Free energy of the spin-½ Heisenberg model on the stacked square–octagon lattice with two types of bond at T = 5

The infinite stacked square–octagon lattice has sites A, B, C and D in each cell (x,y,z). With a bare letter meaning cell 0, the bonds of type 1 are the translates of A–A(0,0,1), A–B, A–C, B–B(0,0,1), B–D, C–C(0,0,1), C–D and D–D(0,0,1); those of type 2 are the translates of A–D(0,−1,0) and B–C(−1,0,0). Each site has Pauli matrices σ = (X, Y, Z), and H is the sum of σᵢ·σⱼ over bonds of type 1 and −(1/2) σᵢ·σⱼ over bonds of type 2. Bound f = −T ln tr e^(−H/T) per site.

Bounds are rounded outwards (lower ones down, upper ones up). Gaps and their scale Δ come from the printed numbers, and Δ is rounded up.

Cover the lattice with copies of a tile of N sites. The product of their Gibbs states gives Nf ≤ −T ln tr e^(−H_tile/T) + ⟨cut bonds⟩ (Gibbs–Bogoliubov).

The tile 1 = A, 2 = B, 3 = C, 4 = D has these levels.
total spin 0: −8, 0
total spin 1: −4, 0 (×2)
total spin 2: 4
The trace is e^(8/5) + 3e^(4/5) + 7 + 5e^(−4/5) ≈ 20.876, and the cut bonds average zero, so f ≤ −3.7982.

These are the bounds from the tiles found to keep the most squared coupling, with times that leave out that search.
N | bonds kept | f ≤ | time
4 | 4 of 10 | −3.7982 | 0.01 s
8 | 12 of 20 | −3.9603 | 0.02 s
12 | 20 of 30 | −4.0113 | 1 s

Now order the sites by z, then y, then x, then letter. Give each a shield, a few earlier sites, and let h be its bonds to earlier sites. By strong subadditivity, f is at least the mean over sites of ⟨h⟩ − T[S(site and shield) − S(shield)]. Each term alone is at least −T ln λmax(R), where R is e^(−h/T) traced over the site.
A has the earlier neighbours D(0,−1,0), A(0,0,−1), and R has eigenvalues 2.126 (×3), 2.296. Its shield then grows by C(0,0,−1), B(0,0,−1), C(−1,0,0), D(0,0,−1).
B has the earlier neighbours A, C(−1,0,0), B(0,0,−1), and R has eigenvalues 2.028 (×2), 2.321 (×4), 2.584 (×2). Its shield then grows by D(0,0,−1), C(0,0,−1), A(0,1,−1).
C has the earlier neighbours A, C(0,0,−1), and R has eigenvalues 2.000, 2.377 (×3). Its shield then grows by B, D(0,0,−1), B(1,0,−1), D(1,0,−1).
D has the earlier neighbours C, B, D(0,0,−1), and R has eigenvalues 2.139 (×4), 2.725 (×4). Its shield then grows by A(0,1,−1), C(0,1,−1), B(0,1,−1).
So −(5/4) ln(2.296 × 2.584 × 2.377 × 2.725) gives f ≥ −4.57. The Markov entropy decomposition instead minimizes that mean over density matrices that agree wherever their images under H's symmetries overlap, with shields grown to k sites. Its gap to the best tiling's f ≤ −4.0113 is given relative to Δ = 0.718, the most that the best lower bound lets f lie below −T ln 2.
k | unknown averages | f ≥ | gap/Δ | time
2 | 14 | −4.4361 | 59% | 0.3 s
3 | 24 | −4.2796 | 37% | 0.4 s
4 | 53 | −4.2179 | 29% | 0.6 s
5 | 246 | −4.1882 | 25% | 4 s
6 | 1000 | −4.1836 | 24% | 21 s

These are some uncertified averages in the density matrices that attain those bounds, with a dash where none of them holds the sites.
average | k = 2 | k = 3 | k = 6
⟨XX⟩ on A, A(0,0,1) | −0.297 | −0.268 | −0.239
⟨XX⟩ on A, B | −0.303 | −0.269 | −0.240
⟨XX⟩ on A, D(0,−1,0) | 0.170 | 0.185 | 0.098
⟨ZZ⟩ on A, C(0,0,−1) | 0.333 | 0.188 | 0.088
⟨ZZ⟩ on D(0,−1,0), A(0,0,−1) | −0.410 | −0.398 | −0.052
⟨ZZ⟩ on D(0,−1,0), C(0,0,−1) | – | 0.324 | 0.049
⟨ZZ⟩ on A, C(−1,0,0) | −0.390 | −0.399 | −0.060
⟨ZZ⟩ on C, B | 0.333 | 0.123 | 0.093
⟨ZZ⟩ on C(0,0,−1), B | – | −0.267 | −0.059

With translations as the only lattice symmetry, k = 5 gives −4.2012. For comparison, the high-temperature series −T ln 2 − (51/16)T⁻¹ − (31/16)T⁻² + (433/128)T⁻³ is no bound. It is set beside the bounds on f here.
T | k = 5 ≥ | tiles ≤ | series
20 | −14.028 | −13.991 | −14.027
10 | −7.271 | −7.195 | −7.266
5 | −4.189 | −4.011 | −4.154
5/2 | −3.246 | −2.802 | −3.101
5/4 | −3.272 | −2.546 | −2.924